A self-gravitating Bose mixture of 10 + 3 particles with masses 1 and 2

In the 3D continuum (ħ = 1), 10 bosons A of mass 1 and 3 bosons B of mass 2 attract through −g/r, with g = 1 for AA, 4 for BB and 2 for AB. Bound the lowest energy E at zero total momentum.

Final and intermediate bounds are rounded outwards (lower ones down, upper ones up). Gaps come from the printed bounds.

1. Sharing the kinetic energy. Give like pairs k = (pᵢ − pⱼ)/2, and unlike ones, with i in A, k = xpᵢ − ypⱼ, where x + y = 1. Each k is conjugate to its pair's separation, so if the kinetic energy is Σ ak², H is a sum of hydrogen atoms, each at least −g²/(4a). Let S and S′ be each species' sum of p², and ±Q its total momentum. Then Σ k² is (10S − Q²)/4 over AA, (3S′ − Q²)/4 over BB, and 3x²S + 10y²S′ + 2xyQ² over AB. Matching the kinetic energy fixes the three a. The best x below comes from a scan.
x = 1/2: (29/169)(10S − Q²)/4 + (3/169)(3S′ − Q²)/4 + (16/169)(3S/4 + 5S′/2 + Q²/2) = S/2 + S′/4,
so E ≥ −(45·1²/(29/169) + 3·4²/(3/169) + 30·2²/(16/169))/4 ≥ −1058.5.
x = 2/3: (1/8)(10S − Q²)/4 + (1/8)(3S′ − Q²)/4 + (9/64)(4S/3 + 10S′/9 + 4Q²/9) = S/2 + S′/4,
so E ≥ −(45·1²/(1/8) + 3·4²/(1/8) + 30·2²/(9/64))/4 = −1198/3 ≥ −399.4.
x = 0.73: (7415/79707)(10S − Q²)/4 + (13609/79707)(3S′ − Q²)/4 + (40000/239121)(1.5987S + 0.729S′ + 0.3942Q²) = S/2 + S′/4,
so E ≥ −(45·1²/(7415/79707) + 3·4²/(13609/79707) + 30·2²/(40000/239121))/4 ≥ −370.6.

2. Local energy. For ψ > 0, E is at least the least Hψ/ψ (Barta). Take a product of e^(−cr) over pairs, with c = μg and μ the reduced mass. Every 1/r cancels, each pair leaves −c²/(2μ), and each angle leaves −w cos θ, with w the product of the corner's two c over its mass. Maximize each triangle's three angles together. With unit vectors eᵢ along the opposite sides, taken round the triangle, Σ wᵢ cos θᵢ = w₁w₂w₃(Σ 1/wᵢ² − |Σ eᵢ/wᵢ|²)/2. Drop the square, unless one 1/w outweighs the other two: then the maximum is on a line, the two larger w less the smallest. Here c = 1/2 for AA, 4 for BB and 4/3 for AB, and the pairs leave −45·(1/4) − 3·8 − 30·(4/3) = −301/4.
120 triangles AAA: w = 1/4, 1/4, 1/4 give at most 3·(1/4)/2 = 0.375
135 triangles AAB: w = 2/3, 2/3, 8/9 give at most ((8/9)·(2/3)/(2/3) + (8/9)·(2/3)/(2/3) + (2/3)·(2/3)/(8/9))/2 ≤ 1.139
30 triangles ABB: w = 16/9, 8/3, 8/3 give at most ((8/3)·(8/3)/(16/9) + (8/3)·(16/9)/(8/3) + (8/3)·(16/9)/(8/3))/2 ≤ 3.778
One triangle BBB: w = 8, 8, 8 give at most 3·8/2 = 12
So E ≥ −301/4 − 120·0.375 − 135·1.139 − 30·3.778 − 12 ≥ −399.4.

3. Product states. Any state bounds E from above, by −V²/(4T) after the best dilation, where V is its attraction and T its kinetic energy less the centre of mass's. N particles of mass m add N(1/m − 1/16)⟨p²⟩/2 to T. Clouds from e^(−ar) and e^(−br) have ⟨1/r₁₂⟩ = ab(a² + 3ab + b²)/(a + b)³, which is 5a/8 at a = b. For e^(−ar²/2) and e^(−br²/2) it's 2√(ab/(π(a + b))). T is 75/16 of an A's ⟨p²⟩ plus 21/32 of a B's.
With A in e^(−5r) and B in e^(−9r), T = (75/16)·25 + (21/32)·81 = 5451/32 and V = 45·5·5/8 + 12·5·9/8 + 60·5·9·(5² + 3·5·9 + 9²)/14³ ≥ 445.26. So E ≤ −445.26²/(4·(5451/32)) ≤ −290.9.
With A in e^(−r²/2) and B in e^(−3r²/2), T = 1.5·(75/16 + (21/32)·3) = 639/64 and V = (2/√π)(45·√(1/2) + 12·√(3/2) + 60·√(3/4)) ≥ 111.12. So E ≤ −111.12²/(4·(639/64)) ≤ −309.1.

Result: −370.6 ≤ E ≤ −309.1. Relative to the trial state's total binding, 309.1, the gaps are 242% (shared kinetic energy at x = 1/2), 29.2% (shared kinetic energy at x = 2/3), 19.9% (shared kinetic energy at x = 0.73) and 29.2% (local energy). Alone, each species' energy is at least −N²(N − 1)mg²/16 (Hall–Post), or −225/4 − 36 in all, so mixing gains at least 216.8.

Second case. 10 bosons A of mass 1 and 3 bosons B of mass 2 attract through −g/r, with g = 1 for AA, 1 for BB and 1 for AB.

1. Sharing the kinetic energy.
x = 1/2: (29/169)(10S − Q²)/4 + (3/169)(3S′ − Q²)/4 + (16/169)(3S/4 + 5S′/2 + Q²/2) = S/2 + S′/4,
so E ≥ −(45·1²/(29/169) + 3·1²/(3/169) + 30·1²/(16/169))/4 ≥ −187.1.
x = 2/3: (1/8)(10S − Q²)/4 + (1/8)(3S′ − Q²)/4 + (9/64)(4S/3 + 10S′/9 + 4Q²/9) = S/2 + S′/4,
so E ≥ −(45·1²/(1/8) + 3·1²/(1/8) + 30·1²/(9/64))/4 = −448/3 ≥ −149.4.
x = 5/8: (19/135)(10S − Q²)/4 + (13/135)(3S′ − Q²)/4 + (256/2025)(75S/64 + 45S′/32 + 15Q²/32) = S/2 + S′/4,
so E ≥ −(45·1²/(19/135) + 3·1²/(13/135) + 30·1²/(256/2025))/4 ≥ −147.1.

2. Local energy. Here c = 1/2 for AA, 1 for BB and 2/3 for AB, and the pairs leave −45·(1/4) − 3·(1/2) − 30·(1/3) = −91/4.
120 triangles AAA: w = 1/4, 1/4, 1/4 give at most 3·(1/4)/2 = 0.375
135 triangles AAB: w = 1/3, 1/3, 2/9 give at most ((1/3)·(1/3)/(2/9) + (1/3)·(2/9)/(1/3) + (1/3)·(2/9)/(1/3))/2 ≤ 0.4723
30 triangles ABB: w = 4/9, 1/3, 1/3 give at most ((4/9)·(1/3)/(1/3) + (4/9)·(1/3)/(1/3) + (1/3)·(1/3)/(4/9))/2 ≤ 0.5695
One triangle BBB: w = 1/2, 1/2, 1/2 give at most 3·(1/2)/2 = 0.75
So E ≥ −91/4 − 120·0.375 − 135·0.4723 − 30·0.5695 − 0.75 ≥ −149.4.

3. Product states. T is 75/16 of an A's ⟨p²⟩ plus 21/32 of a B's.
With A in e^(−5r) and B in e^(−7r), T = (75/16)·25 + (21/32)·49 = 4779/32 and V = 45·5·5/8 + 3·5·7/8 + 30·5·7·(5² + 3·5·7 + 7²)/12³ ≥ 262.51. So E ≤ −262.51²/(4·(4779/32)) ≤ −115.3.
With A in e^(−2r²) and B in e^(−7r²/2), T = 1.5·((75/16)·4 + (21/32)·7) = 2241/64 and V = (2/√π)(45·√2 + 3·√(7/2) + 30·√(28/11)) ≥ 132.15. So E ≤ −132.15²/(4·(2241/64)) ≤ −124.6.

Result: −147.1 ≤ E ≤ −124.6. Relative to the trial state's total binding, 124.6, the gaps are 50.2% (shared kinetic energy at x = 1/2), 19.9% (shared kinetic energy at x = 2/3), 18.1% (shared kinetic energy at x = 5/8) and 19.9% (local energy). Alone, each species' energy is at least −N²(N − 1)mg²/16 (Hall–Post), or −225/4 − 9/4 in all, so mixing gains at least 66.1.

Third case. 10 bosons A of mass 1 and 3 bosons B of mass 2 attract through −g/r, with g = 1 for AA, 1 for BB and 2 for AB.

1. Sharing the kinetic energy.
x = 1/2: (29/169)(10S − Q²)/4 + (3/169)(3S′ − Q²)/4 + (16/169)(3S/4 + 5S′/2 + Q²/2) = S/2 + S′/4,
so E ≥ −(45·1²/(29/169) + 3·1²/(3/169) + 30·2²/(16/169))/4 = −98527/232 ≥ −424.7.
x = 2/3: (1/8)(10S − Q²)/4 + (1/8)(3S′ − Q²)/4 + (9/64)(4S/3 + 10S′/9 + 4Q²/9) = S/2 + S′/4,
so E ≥ −(45·1²/(1/8) + 3·1²/(1/8) + 30·2²/(9/64))/4 = −928/3 ≥ −309.4.
x = 0.7: (95/867)(10S − Q²)/4 + (43/289)(3S′ − Q²)/4 + (400/2601)(1.47S + 0.9S′ + 0.42Q²) = S/2 + S′/4,
so E ≥ −(45·1²/(95/867) + 3·1²/(43/289) + 30·2²/(400/2601))/4 ≥ −302.8.

2. Local energy. Here c = 1/2 for AA, 1 for BB and 4/3 for AB, and the pairs leave −45·(1/4) − 3·(1/2) − 30·(4/3) = −211/4.
120 triangles AAA: w = 1/4, 1/4, 1/4 give at most 3·(1/4)/2 = 0.375
135 triangles AAB: w = 2/3, 2/3, 8/9 give at most ((8/9)·(2/3)/(2/3) + (8/9)·(2/3)/(2/3) + (2/3)·(2/3)/(8/9))/2 ≤ 1.139
30 triangles ABB: w = 16/9, 2/3, 2/3 give at most ((16/9)·(2/3)/(2/3) + (16/9)·(2/3)/(2/3) + (2/3)·(2/3)/(16/9))/2 ≤ 1.903
One triangle BBB: w = 1/2, 1/2, 1/2 give at most 3·(1/2)/2 = 0.75
So E ≥ −211/4 − 120·0.375 − 135·1.139 − 30·1.903 − 0.75 ≥ −309.4.

3. Product states. T is 75/16 of an A's ⟨p²⟩ plus 21/32 of a B's.
With A in e^(−2r) and B in e^(−3r), T = (75/16)·4 + (21/32)·9 = 789/32 and V = 45·5·2/8 + 3·5·3/8 + 60·2·3·(2² + 3·2·3 + 3²)/5³ ≥ 151.15. So E ≤ −151.15²/(4·(789/32)) ≤ −231.6.
With A in e^(−r²/2) and B in e^(−r²), T = 1.5·(75/16 + (21/32)·2) = 9 and V = (2/√π)(45·√(1/2) + 3·√1 + 60·√(2/3)) ≥ 94.569. So E ≤ −94.569²/(4·9) ≤ −248.4.

Result: −302.8 ≤ E ≤ −248.4. Relative to the trial state's total binding, 248.4, the gaps are 71.0% (shared kinetic energy at x = 1/2), 24.6% (shared kinetic energy at x = 2/3), 21.9% (shared kinetic energy at x = 0.7) and 24.6% (local energy). Alone, each species' energy is at least −N²(N − 1)mg²/16 (Hall–Post), or −225/4 − 9/4 in all, so mixing gains at least 189.9.